Boundary terms in a cluster bound for the two-orbital Kanamori model on the comb at n = 2

Spin-½ electrons move on an infinite one-dimensional lattice with sites A and B in each cell. Each site i also has a second orbital, labelled i′. Each cell's bonds, with the far end's cell offset in brackets, are of two types:
  α (backbone): A–A(1), with t = 1, t′ = 0.2
  β (teeth): A–B, with t = 2, t′ = 0.4
Coordination numbers are 3 for A, and 1 for B.

  H = Σ_bonds [−t T_ij − t′ T_i′j′] + Σ_sites [(U/2) q_i² + (U₂/2) q_i′² + ε′ q_i′ + U′ q_i q_i′ − J_H(2 S_i·S_i′ + (1/2) q_i q_i′ − P_ii′)],

with T_ij = Σ_σ (c†_iσ c_jσ + h.c.), q_i = n_i − 1, S_i the spin at i and P_ij = c†_i↑ c†_i↓ c_j↓ c_j↑ + h.c. Here U = 4, U₂ = 4, ε′ = 2, U′ = 2 and J_H = 1. There are n = 2 electrons per site, or 4 per cell, and e is the ground-state energy per site.

Take the cluster A0 B0 A1, with sites numbered 1 to 3 in that order. Sites are named by position, so B1 is site B of cell 1. Which equalities between the means of equivalent operators raise its lower bound on e most, starting from equal weights?

Bounds are rounded outwards (lower ones down, upper ones up). Gaps and percentages come from the printed numbers.

Averaging a ground state over the lattice's symmetries keeps its energy and gives equivalent terms equal means. So if a cluster operator h has the same total coefficient, for each type of term, as one cell of H − μ Σ (q_i + q_i′), then 2e = ⟨h⟩, which is at least the lowest level λ of h over all sectors of particle number and Sᶻ. Each bound has its own best μ, and a cluster's means refer to a mixture of the lowest states of h with the right density. The cluster has the bonds α 13, β 12. Equal weights give
  h = −T_13 − 0.2 T_1′3′ − 2 T_12 − 0.4 T_1′2′ + (q_1² + q_1′² + q_3² + q_3′²) + 0.75(q_1 q_1′ + q_3 q_3′) − (S_1·S_1′ + S_3·S_3′) + 0.5(P_11′ + P_33′) + 2(q_2² + q_2′²) + 1.5 q_2 q_2′ − 2 S_2·S_2′ + P_22′ + (q_1′ + q_3′) + 2 q_2′ − μ[0.5(q_1 + q_1′ + q_3 + q_3′) + (q_2 + q_2′)],
and e ≥ −1.9260 at μ ≈ 0.45. The largest sector has 400 states. Some of the means that should agree are (uncertified)
  q_1² 0.333, q_3² 0.099;
  q_1′² 0.075, q_3′² 0.014;
  S_1·S_1′ 0.112, S_3·S_3′ 0.218;
  q_1′ 0.028, q_3′ 0.001;
  q_1 −0.024, q_3 −0.005.

Upper bounds come from trial states. Uncorrelated sites, filled at random so as to minimize just the on-site terms, have energy −0.5. A Hartree–Fock state in a doubled cell (local spins up to 0.49 per orbital, hardly any net spin) gives e ≤ −1.4410. Matrix-product states of bond dimension 16, 40 and 100 give e ≤ −1.6134, −1.6237 and −1.6243. A gap is the distance from a lower bound to −1.6243, relative to the energy −0.5 + 1.6243 = 1.1243 gained over the uncorrelated sites.

If operators F and G are equivalent in the lattice, a multiple of F − G may be added to h, and the best one forces ⟨F⟩ = ⟨G⟩. We write X_ij = Σ_σ (c†_iσ c_jσ + h.c.)(n_i,−σ − ½). For the five types of operator whose means disagree most, among simple ones on up to three orbitals, imposing just the most violated relation gives
  q_1² − q_3², with mean 0.234: e ≥ −1.8878;
  S_1·S_3′ − S_1′·S_3, with mean 0.139: e ≥ −1.9162;
  S_3·S_3′ − S_1·S_1′, with mean 0.106: e ≥ −1.8785;
  q_1² T_1′3′ − q_3² T_1′3′, with mean 0.073: e ≥ −1.9184;
  q_1² S_3·S_3′ − q_3² S_1·S_1′, with mean 0.069: e ≥ −1.8767.
Each step below makes such trials and keeps the best, reoptimizing all coefficients. An arrow is a translation, and ~ another symmetry.
step | F | G | their sites | ⟨F⟩, ⟨G⟩ before | both after | lower bound | its rise as a share of the starting gap
1 | q_1² S_3·S_3′ | q_3² S_1·S_1′ | A0 A1 ~ A1 A0 | 0.064, −0.005 | 0.039 | −1.8767 | 16%
2 | q_1′ q_1² | q_3′ q_3² | A0 → A1 | 0.005, −0.256 | 0.001 | −1.8320 | 15%
3 | q_1² | q_3² | A0 → A1 | 0.330, 0.109 | 0.332 | −1.8104 | 7.2%
4 | q_1 q_1′ | q_3 q_3′ | A0 → A1 | −0.044, −0.127 | −0.033 | −1.7998 | 3.5%
5 | q_3 | q_1 | A1 → A0 | 0.203, 0.015 | 0.041 | −1.7824 | 5.8%
6 | q_1′² | q_3′² | A0 → A1 | 0.117, 0.049 | 0.091 | −1.7773 | 1.7%
7 | X_13 | X_31 | A0 A1 ~ A1 A0 | 0.058, −0.027 | 0.013 | −1.7729 | 1.5%
8 | S_1·S_3′ | S_1′·S_3 | A0 A1 ~ A0 A1 | −0.079, −0.158 | −0.096 | −1.7692 | 1.2%
9 | S_3·S_3′ | S_1·S_1′ | A1 → A0 | 0.146, 0.125 | 0.129 | −1.7625 | 2.2%
10 | q_1′ | q_3′ | A0 → A1 | −0.007, −0.039 | −0.021 | −1.7596 | 1.0%
11 | X_3′1′ | X_1′3′ | A1 A0 ~ A0 A1 | 0.056, −0.086 | −0.024 | −1.7545 | 1.7%
12 | P_11′ | P_33′ | A0 → A1 | −0.007, −0.031 | −0.008 | −1.7505 | 1.3%

At step 9 the largest mismatch, 0.067 between X_3′1′ and X_1′3′, would have gained 0.0008, against 0.0067 for the one kept. Steps 1, 2, 7, 8 and 11 bring in operators that h did not contain. Rounded to three decimals, the final certificate, at μ = 0.53, adds to h
  0.515(q_1² S_3·S_3′ − q_3² S_1·S_1′) + 0.034(q_1′ q_1² − q_3′ q_3²) + 0.964(q_1² − q_3²) + 0.755(q_1 q_1′ − q_3 q_3′) + 0.374(q_3 − q_1) + 0.947(q_1′² − q_3′²) + 0.208(X_13 − X_31) + 0.216(S_1·S_3′ − S_1′·S_3) + 0.95(S_3·S_3′ − S_1·S_1′) + 0.79(q_1′ − q_3′) + 0.172(X_3′1′ − X_1′3′) + 0.505(P_11′ − P_33′).
With 0, 1, 2, … electrons the lowest levels are about 9.12, 2.98, −1.69, −2.83, −3.41, −3.501, −3.502, −3.501, −3.501, −1.20, 2.73, 7.49, 12.88. The proved minimum gives e ≥ −3.5016/2 = −1.7508. A separate certificate, not shown, has less rounded coefficients, and its own minimum over all particle numbers gives −1.7505.

Optimizing the weights of H's terms imposes 7 relations and gives −1.7749. Whole families (on any orbitals, primed or not), with Y_ij = Σ_σ (c†_iσ c_jσ + h.c.)(n_i,−σ − n_j,−σ)², S_ij = ½ c†_i σ c_j + h.c. (σ being the Pauli matrices) and R_kij = c†_k↑ c†_k↓ (c_i↓ c_j↑ + c_j↓ c_i↑) + h.c., add to that:
family | more relations | lower bound | share of that gap closed
+ q_i q_j² | 6 | −1.7623 | 8.4%
+ X_ij | 6 | −1.7623 | 8.4%
+ q_k² S_i·S_j | 6 | −1.7640 | 7.2%
+ S_i·S_j | 1 | −1.7646 | 6.8%
+ S_k·S_ij | 6 | −1.7662 | 5.8%
+ q_k S_i·S_j | 6 | −1.7680 | 4.6%
+ q_i² q_j² | 2 | −1.7743 | 0.4%
+ q_k q_i q_j | 2 | −1.7744 | 0.3%
+ q_k T_ij | 6 | −1.7745 | 0.3%
+ q_k² T_ij | 6 | −1.7748 | 0.1%
+ the families on up to two orbitals together | 21 | −1.7503 | 16%
+ the families on up to three orbitals together | 59 | −1.7485 | 18%
The first eight families' largest mismatches at the optimized weights are q_1 q_3² 0.035 against q_3 q_1² −0.013; X_3′1′ 0.026 against X_1′3′ −0.111; q_3² S_1·S_3′ 0.002 against q_1² S_1′·S_3 −0.045; S_1·S_3′ −0.055 against S_1′·S_3 −0.210; S_1·S_1′3′ 0.024 against S_3·S_1′3′ −0.047; q_3′ S_1′·S_3 0.013 against q_1′ S_1·S_3′ −0.003; q_1′² q_3² 0.038 against q_1² q_3′² 0.031; q_1′ q_3 q_3′ 0.001 against q_1 q_1′ q_3′ −0.003.
The families R_kij, q_i q_j, T_ij, P_ij and Y_ij, with twelve relations in all, gain next to nothing alone and have no row. The last row took 3 s from a warm start, and the twelve chosen relations reach 99% of its gain over their starting point.

The gap 0.1242 of the best bound splits among the terms of H by the difference of their uncertified means:
term | coefficient per site | mean in the bound | in the best trial state | part of the gap
q_i² on A | 1 | 0.294 | 0.265 | −0.029
q_i′² on A | 1 | 0.061 | 0.039 | −0.022
q_i q_i′ on A | 0.75 | −0.012 | −0.008 | 0.003
S_i·S_i′ on A | −1 | 0.132 | 0.147 | −0.015
q_i′ on A | 1 | −0.011 | −0.001 | 0.010
q_i² on B | 1 | 0.237 | 0.240 | 0.003
q_i′² on B | 1 | 0.049 | 0.035 | −0.014
q_i q_i′ on B | 0.75 | −0.012 | −0.007 | 0.004
q_i′ on B | 1 | −0.018 | −0.001 | 0.017
T_ij on α bonds | −0.5 | 0.881 | 0.364 | 0.259
T_i′j′ on α bonds | −0.1 | 0.454 | 0.113 | 0.034
T_ij on β bonds | −1 | 1.433 | 1.553 | −0.120
T_i′j′ on β bonds | −0.2 | 0.631 | 0.671 | −0.008
Three smaller terms, not listed, make up 0.002.

Result: −1.7485 ≤ e ≤ −1.6243, a gap of 11%. The lower bound comes from adding the families on up to three orbitals together, by a separate certificate that is not shown. The best mean-field energy found, −1.4410, is too high by 0.1833 to 0.3075.